Densest packings on the checkerboard lattice that avoid given separations

The infinite checkerboard lattice consists of the integer points (x, y) with x + y odd, with metric R² = x² + y². Only symmetries that also keep the grid of points with x and y both even count. Each site has an occupation n = 0 or 1. Pairs fall into symmetry classes, and no two particles may form a pair of an excluded class.

class | R² | example | pairs per site
2′ | 4 | (0,1) to (2,1) | 1
3 | 8 | (−1,0) to (1,2) | 2
4 | 10 | (3,0) to (0,1) | 4
5′ | 16 | (0,1) to (4,1) | 1
6 | 18 | (3,0) to (0,3) | 2

Bound the greatest density θ of this hard-core gas, over all configurations, when the excluded classes are {2′, 3}, {2′, 3, 4}, {2′, 3, 4, 5′} or {2′, 3, 4, 5′, 6}.

An inequality that holds in every state of a small cluster can be averaged over all the cluster's symmetry images. That makes it a linear constraint on θ = ⟨n⟩ and on each class's P = ⟨nᵢnⱼ⟩ in any configuration, periodic or not. Below, a, b, c, … are the values on a cluster's sites, in order, and brackets give the classes of their pairs.

Excluding {2′, 3}.
On the pair a (0,1), b (2,1) [excluded], ⟨(1−a)(1−b)⟩ = 1 − 2θ ≥ 0. Hence θ ≤ 1/2.
With particles only at (1,0), (3,0), (0,1), (0,3), with periods (4,0), (0,4) (8-site 2×2 cell), θ = 1/2 is attained.

Excluding {2′, 3, 4}.
On the triangle a (1,0), b (−2,1), c (1,2) [all pairs excluded], only one particle fits, so 1 − 3θ ≥ 0. Hence θ ≤ 1/3.
On a (−1,−2), b (3,−2), c (0,−1), d (2,−1), e (−1,0), f (3,0), g (0,1), k (2,1), l (−1,2), m (3,2), add these lines, whose means follow the arrows:
  −(c + d + g + k) − 2(e + f) → −8θ
  ce + df + eg + fk − (ac + bd + gl + km) → 0, in a further class 1, with R² = 2
  2ef − (ab + lm) → 0, in a further class 5, with R² = 16
Over 53 allowed states the least sum is −2, so 1 − 4θ ≥ 0. Hence θ ≤ 1/4.
With particles only where y ≡ 0 mod 4 (4-site cell), θ = 1/4 is attained.

Excluding {2′, 3, 4, 5′}. The bound θ ≤ 1/4 still holds.
With particles only at (0,−1), (−1,0), (1,0), (0,1), with periods (4,4), (4,−4) (16-site 2√2×2√2 cell), θ = 1/4 is attained.

Excluding {2′, 3, 4, 5′, 6}.
On a (1,−2), b (−2,−1), c (1,0), d (−2,1), e (0,1), f (1,2) [ab, ac, ad, ae, af, bc, be, bf, cd, cf, de, df excluded; ce, ef in class 1; bd in a further class 2, with R² = 4], the integer N = a+b+c+d+e+f has ⟨N⟩ = 6θ and ⟨N²⟩ = 6θ + 4P₁ + 2P₂, so (N−1)(N−2) ≥ 0 gives 1 − 6θ + 2P₁ + P₂ ≥ 0. On a (3,−2), b (0,−1), c (1,0), d (3,0), e (0,1), f (3,2) [ab, ac, ad, ae, af, bd, bf, cf, de, df, ef excluded; bc, ce in 1; be, cd in 2], N = a+b−c+2d+e+f has ⟨N⟩ = 5θ and ⟨N²⟩ = 9θ − 4P₁ − 2P₂, so (N−1)(N−2) ≥ 0 gives 1 − 3θ − 2P₁ − P₂ ≥ 0. Adding these two cancels P₁ and P₂ and leaves 2 − 9θ ≥ 0. Hence θ ≤ 2/9.
With particles only at (0,−1), (−1,0), (1,0), (0,1), with periods (6,0), (0,6) (18-site 3×3 cell), θ = 2/9 is attained.

excluded classes | sites in the largest cluster that the bound uses | upper bound | packing's density | gap relative to that density
{2′, 3} | 2 | 1/2 | 1/2 | 0
{2′, 3, 4} | 10 | 1/4 | 1/4 | 0
{2′, 3, 4, 5′} | 10 | 1/4 | 1/4 | 0
{2′, 3, 4, 5′, 6} | 6 | 2/9 | 2/9 | 0